Li²⁺ in a spherical cavity with a Robin wall: local-energy bounds

In atomic units, H = −½∇² − 3/r acts in the 3D continuum region r < 2, with ∂ψ/∂r = ½ψ at r = 2. Bound E, the lowest level with ℓ = 1, from both sides. Levels are counted within that sector.

Bounds are rounded outwards (lower ones down, upper ones up). Gaps come from the printed numbers.

Put r = 2x and write the radial function as r f(x). On 0 < x < 1,
  Hf = [−x f″ − 4f′ − 12f]/(8x).
The boundary condition is f′(1) = 0. If f > 0 inside, E lies between the extremes of the local energy e = Hf/f (Barta). For e to stay finite, f needs f′(0) = −3f(0) (the cusp).

For f = a₀ + a₁x + a₂x² that means 3a₀ + a₁ = 0 and a₁ + 2a₂ = 0, so f = 2 − 6x + 3x². It has a zero between 0 and 1/2, since f(1/2) = −1/4, and gives no bound.

Degree 6 allows:
  f = 6 − 18x + 30x² − 32x³ + 23x⁴ − 10x⁵ + 2x⁶,
  f′ = −18 + 60x − 96x² + 92x³ − 50x⁴ + 12x⁵,
  f″ = 60 − 192x + 276x² − 200x³ + 60x⁴,
  8x·Hf = −84x + 216x² − 260x³ + 124x⁴ + 12x⁵ − 24x⁶,
  e = (−21 + 54x − 65x² + 31x³ + 3x⁴ − 6x⁵)/(12 − 36x + 60x² − 64x³ + 46x⁴ − 20x⁵ + 4x⁶).
Expand both polynomials in x^j(1 − x)^(6 − j):
j | numerator | denominator | ratio
0 | −21 | 12 | −1.750
1 | −72 | 36 | −2.000
2 | −110 | 60 | −1.833
3 | −109 | 56 | −1.946
4 | −69 | 34 | −2.029
5 | −23 | 12 | −1.917
6 | −4 | 2 | −2.000
The denominators are positive, so f has no other zero and e is a weighted mean of the ratios. Rows 4 and 0, rounded outwards, prove −2.030 ≤ E ≤ −1.750.

Degree 8 does better:
  f = 40 − 120x + 207x² − 242x³ + 214x⁴ − 143x⁵ + 69x⁶ − 21x⁷ + 3x⁸,
  f′ = −120 + 414x − 726x² + 856x³ − 715x⁴ + 414x⁵ − 147x⁶ + 24x⁷,
  f″ = 414 − 1452x + 2568x² − 2860x³ + 2070x⁴ − 882x⁵ + 168x⁶,
  8x·Hf = −630x + 1872x² − 3088x³ + 3152x⁴ − 2010x⁵ + 642x⁶ − 12x⁷ − 36x⁸,
  e = (−315 + 936x − 1544x² + 1576x³ − 1005x⁴ + 321x⁵ − 6x⁶ − 18x⁷)/(160 − 480x + 828x² − 968x³ + 856x⁴ − 572x⁵ + 276x⁶ − 84x⁷ + 12x⁸).
Expand both polynomials in x^j(1 − x)^(8 − j):
j | numerator | denominator | ratio
0 | −315 | 160 | −1.9688
1 | −1584 | 800 | −1.9800
2 | −3812 | 1948 | −1.9569
3 | −5672 | 2880 | −1.9694
4 | −5575 | 2836 | −1.9658
5 | −3699 | 1892 | −1.9551
6 | −1637 | 836 | −1.9581
7 | −439 | 224 | −1.9598
8 | −55 | 28 | −1.9643
Rows 1 and 5, rounded outwards, prove −1.9800 ≤ E ≤ −1.9550. Subdivision sharpens that to −1.9714 ≤ E ≤ −1.9596, with e least near x = 0.10.

The next level in the sector is Δ ≈ 2.70 higher. Polynomials fitted to flatten e about a numerical solution's energy, checked exactly, give:
degree | lower | upper | gap/Δ | seconds
4 | −2.39 | −1.52 | 0.32 | 0.007
6 | −1.975 | −1.948 | 0.010 | 0.008
8 | −1.96209 | −1.96163 | 1.7e-4 | 0.01
10 | −1.9618648 | −1.9618596 | 1.9e-6 | 0.02
13 | −1.9618622054 | −1.9618622023 | 1.1e-9 | 0.03

At E ≈ −1.962 the eigenfunction's series begins 1 − 3x + 5.17x² − 6.06x³ + 5.50x⁴ − 4.03x⁵, and f/40 begins 1 − 3x + 5.18x² − 6.05x³ + 5.35x⁴ − 3.58x⁵. The printed f of degree 8 has ⟨r⟩ ≈ 1.557, against 1.556 for the eigenfunction (both uncertified). Its bounds are 0.0044 Δ apart, while its mean energy is only 2.6e-7 Δ above E (from unrounded values).

Local-energy bounds on the lowest level at four values of ℓ:
ℓ | lower | upper
0 | −4.5162 | −4.5161
1 | −1.9619 | −1.9618
2 | −1.0463 | −1.0462
3 | 0.0964 | 0.0965
So E lies above the lowest level of ℓ = 0, and below every level of ℓ = 2 and 3.